Rydberg blockade on a king's graph with vacancies (40 atoms), at detuning Δ = 1.5

40 atoms sit on a square grid of spacing 1 (dots are empty):
  1  2  3  4  5  6  .
  7  8  .  .  9 10  .
 11 12 13  . 14 15 16
 17 18 19 20 21 22 23
 24  . 25 26 27  .  .
 28 29 30 31 32 33 34
 35 36 37  . 38 39 40
A radius of 1.6 blockades 103 pairs. No such pair may be doubly excited. In units of half the Rabi frequency, H = −Σ σˣᵢ − Δk on the allowed configurations, where k counts excited atoms and Δ = 1.5. Bound the lowest energy E₀.

Bounds, including those on Hψ/ψ, ⟨k⟩ and the cliques' levels, are rounded outwards (lower ones down, upper ones up). Widths come from the printed bounds.

Keeping the blockade only inside the cliques {1,2,7,8}, {3,4}, {5,6,9,10}, {11,12,17,18}, {13,19,20}, {14,21}, {15,16,22,23}, {24}, {25,26,30,31}, {27}, {28,29,35,36}, {32,33,38,39}, {34,40}, {37} enlarges the space, which can only lower the energy. Each clique is then a superatom whose drive grows as √size, with lowest level −(1.5 + √(2.25 + 4×4))/2 > −2.887, −(1.5 + √(2.25 + 4×3))/2 > −2.638, −(1.5 + √(2.25 + 4×2))/2 > −2.351 and −(1.5 + √(2.25 + 4×1))/2 = −2, so E₀ ≥ −7×2.887 − 2.638 − 3×2.351 − 3×2 = −35.9. Keeping it inside the larger parts {1…20} and {21…40}, with 2382 and 2582 states, certified diagonalization gives E₀ ≥ −15.682 − 17.020 = −32.702.

Off-diagonal elements are ≤ 0, so E₀ ≥ min Hψ/ψ for any ψ > 0 (Barta). The N(k) configurations with k excitations leave at most F(k) atoms free to be excited. Take ψ = 0.91ᵏ. Then Hψ/ψ (last column) is lowest for an excited set that leaves the most free:
k | N | F | −k/0.91 − 1.5k − 0.91F ≥
0 | 1 | 40 | −36.4
1 | 40 | 36 | −35.36
2 | 677 | 34 | −36.14
3 | 6362 | 30 | −35.1
4 | 36,644 | 27 | −34.97
5 | 134,978 | 25 | −35.75
6 | 322,981 | 22 | −35.62
7 | 502,338 | 19 | −35.49
8 | 504,320 | 17 | −36.27
9 | 324,555 | 13 | −35.23
10 | 133,555 | 11 | −36
11 | 34,933 | 8 | −35.87
12 | 5568 | 5 | −35.74
13 | 474 | 2 | −35.61
14 | 16 | 0 | −36.39
So this ψ gives E₀ ≥ −36.40. From above, ψ = 1.4ᵏ weights the rows by N×1.96ᵏ, mostly k = 6 (3.5%), k = 7 (10.8%), k = 8 (21.2%), k = 9 (26.8%), k = 10 (21.6%), k = 11 (11.1%) and k = 12 (3.5%). The unrounded weights give ⟨k⟩ ≥ 8.995, so E₀ ≤ −(1.5 + 2/1.4)⟨k⟩ ≤ −26.34.

Now let ψ be any function of k. Barta gives E₀ ≥ −35.77 if every ratio r(k) = ψ(k+1)/ψ(k) has F(k)r(k) ≤ 35.77 − 1.5k − k/r(k−1). Rounding each down:
  r(0) = 35.77/40 → 0.894
  r(1) = (35.77 − 1.5 − 1/0.894)/36 → 0.92
  r(2) = (35.77 − 3 − 2/0.92)/34 → 0.899
  r(3) = (35.77 − 4.5 − 3/0.899)/30 → 0.931
  r(4) = (35.77 − 6 − 4/0.931)/27 → 0.943
  r(5) = (35.77 − 7.5 − 5/0.943)/25 → 0.918
  r(6) = (35.77 − 9 − 6/0.918)/22 → 0.919
  r(7) = (35.77 − 10.5 − 7/0.919)/19 → 0.929
  r(8) = (35.77 − 12 − 8/0.929)/17 → 0.891
  r(9) = (35.77 − 13.5 − 9/0.891)/13 → 0.936
  r(10) = (35.77 − 15 − 10/0.936)/11 → 0.916
  r(11) = (35.77 − 16.5 − 11/0.916)/8 → 0.907
  r(12) = (35.77 − 18 − 12/0.907)/5 → 0.907
  r(13) = (35.77 − 19.5 − 13/0.907)/2 → 0.968
and finally 35.77 − 21 − 14/0.968 ≈ 0.31 ≥ 0. This is a tridiagonal eigenproblem with squared off-diagonals (k+1)F(k) = 40, 72, 102, 120, 135, 150, 154, 152, 153, 130, 121, 96, 65, 28. Rayleigh's upper bound replaces F(k) by its mean (k+1)N(k+1)/N(k), giving 40, 67.7, 84.6, 92.2, 92.1, 86.1, 76.2, 64.3, 52.1, 41.2, 31.6, 23.0, 14.4, 6.62.

Barta's and Rayleigh's bounds, each optimized separately, with parameters counted after symmetry and widths relative to the 5.58 that driving provably gains below −21:
  ψ(k), from the two tridiagonal eigenvalues (14 parameters): [−35.77, −26.58], 165%
The larger parts do better from below, and narrow that to [−32.702, −26.58], 110%.

Elsewhere ψ(k) gives [−8.50, −7.77] at Δ = −4, [−23.18, −17.50] at Δ = 0, [−40.80, −31.79] at Δ = 2 and [−281.42, −280.33] at Δ = 20. For large Δ the ends approach −14Δ − 28/Δ and −14Δ − 6.62/Δ.